Local energies of the spin-(1, ½) XXZ bond-alternating chain with a staggered field along x

Each cell n ∈ ℤ has spins aₙ and bₙ of lengths 1 and ½ (ħ = 1), and

H = Σₙ [aˣₙbˣₙ + aʸₙbʸₙ + 0.25 aᶻₙbᶻₙ + 0.5 (bˣₙaˣₙ₊₁ + bʸₙaʸₙ₊₁ + aˣₙ) + 0.125 bᶻₙaᶻₙ₊₁ − 0.5 bˣₙ].

Bound the ground-state energy per cell, e, by Barta's inequality with Jastrow functions.

Bounds are rounded outwards (lower ones down, upper ones and ⟨H⟩ up), but a fraction's decimal after ≈ is rounded to the nearest. Gaps come from the printed bounds.

Turning every aₙ by π about z leaves no positive off-diagonal element. The ground state is then nonnegative, so for any ψ > 0, e is an average of the local energy Hψ/ψ per cell over configurations, and at least its minimum. For spins of length s and z component m, put ψ = φ Π √binomial(2s, s + m). A step from m to m ± 1 then contributes s ∓ m in place of a square root. A pattern lists the sites in the order a₁, b₁, a₂, … and repeats. In patterns, +, 0 and − are m = 1, 0 and −1.

For φ = 1 the local energy is −0.5625 on +↑, −2.4375 on +↓, −1.5 on 0↑, −1.03125 on +↑0↑, −1.96875 on +↓0↓ and −1.8125 on +↓−↑, and a search of all patterns finds nothing lower than −2.4375.

For φ = Πₙ u^((aᶻₙ)²), lowering aᶻₙ and raising bᶻₙ multiplies φ by u^(−2aᶻₙ + 1); lowering bᶻₙ and raising aᶻₙ₊₁, by u^(2aᶻₙ₊₁ + 1); lowering aᶻₙ, by u^(−2aᶻₙ + 1); lowering bᶻₙ, by 1 (with the values before the move).

pattern | local energy | at u = 4/3
+↑ | −0.0625 − 0.5u⁻¹ | −0.4375
+↓ | −0.4375 − 2u⁻¹ | −1.9375
0↑ | −0.25 − 1.25u | −1.9167
+↑+↓ | −0.25 − 1.25u⁻¹ | −1.1875
+↓0↓ | −0.34375 − u⁻¹ − 0.625u | −1.9271

Each piece of the local energy depends on at most two consecutive spins, so a configuration is a path through overlapping words, and the lowest is a cycle. The table shows a few, including the lowest from a search of them all, the pattern +↓, so e ≥ −1.9375.

For φ = Πₙ u^(2 aᶻₙbᶻₙ) v^(2 bᶻₙaᶻₙ₊₁), lowering aᶻₙ and raising bᶻₙ multiplies φ by u^(2aᶻₙ − 1) v^(−2bᶻₙ₋₁ + 2aᶻₙ₊₁); lowering bᶻₙ and raising aᶻₙ₊₁, by u^(−2aᶻₙ + 2bᶻₙ₊₁) v^(−2aᶻₙ₊₁ − 1); lowering aᶻₙ, by u^(−2bᶻₙ) v^(−2bᶻₙ₋₁); lowering bᶻₙ, by u^(−2aᶻₙ) v^(−2aᶻₙ₊₁).

pattern | local energy | at u = 14/17, v = 16/17
+↑ | 0.1875 − 0.25u⁻²v⁻² − 0.5u⁻¹v⁻¹ | −0.8737
+↓ | −0.1875 − 0.5(uv + u³v) − uv³ − 0.25u²v² | −1.6746
0↑ | −0.25 − 0.25(u⁻¹v⁻¹ + uv⁻¹ + uv) − 0.5u⁻¹v | −1.5565
+↑+↓ | −0.125(u⁻²v⁻² + u²v²) − 0.25(u⁻¹v + uv⁻¹) − 0.75uv | −1.3689
+↑−↓ | 0.0625 − 0.5(u⁻³v + u⁻¹v) − 0.25u⁻²v² | −1.6780
+↓−↑ | −0.0625 − uv⁻³ − 0.5uv⁻¹ − 0.25u²v⁻² | −1.6792
0↑0↓ | −0.25 − 0.75u⁻¹v⁻¹ − 0.25(u⁻¹v + uv⁻¹) | −1.7221
+↓0↑−↑0↓ | −0.09375 − 0.375u⁻¹v − 0.125(v² + u²) − 0.25uv⁻¹ − uv | −1.7117

With words of four spins, the search finds no cycle below the pattern 0↑0↓, so e ≥ −1543/896 ≈ −1.7221.

A matrix-product state of bond dimension 16 gives e ≤ −1.60433. Each row below optimizes one factor for every product of z components of its type and of even degree. Distances count places in the order above. The factors printed above were simplified, so a row of the same type can do better. A gap is the distance to −1.60433 as a fraction of |e| ≈ 1.60433.

products | factors | e ≥ | gap | some lowest patterns | ⟨H⟩ in ψ | time
one site | 1 | −1.928 | 20% | 0↑, −↑ | −1.447 | 0.01 s
pairs, distance ≤ 1 | 3 | −1.707 | 6.4% | +↑−↓, +↓−↑, 0↑0↓ | −1.590 | 0.01 s
pairs, distance ≤ 2 | 5 | −1.647 | 2.7% | +↓−↑, 0↑0↓, 0↑−↑ | −1.6009 | 0.03 s
pairs, distance ≤ 3 | 7 | −1.630 | 1.6% | +↑0↓−↓, +↓+↓−↑, +↑0↓−↓0↑ | −1.60335 | 0.06 s
pairs, distance ≤ 4 | 9 | −1.624 | 1.2% | +↓, −↑, 0↑0↓ | −1.60365 | 0.2 s
degree ≤ 4, distance ≤ 2 | 9 | −1.642 | 2.3% | +↑−↓, +↓0↓, +↓−↑ | −1.6024 | 0.04 s
degree ≤ 4, distance ≤ 3 | 19 | −1.618 | 0.85% | +↑+↑−↓−↓, +↑+↓−↓−↑, +↑0↑−↓0↓ | −1.60409 | 0.2 s

So local energies and that state give −1.618 ≤ e ≤ −1.60433. The lower bound comes from the optimized factors of the row “degree ≤ 4, distance ≤ 3”, by a separate certificate that is not printed. For comparison, locally translation-invariant density matrices on five spins give e ≥ −1.60483 (0.2 s), a gap of 0.00050, which is 27 times narrower than the 0.01367 of local energies. Altogether, with those density matrices, −1.60483 ≤ e ≤ −1.60433.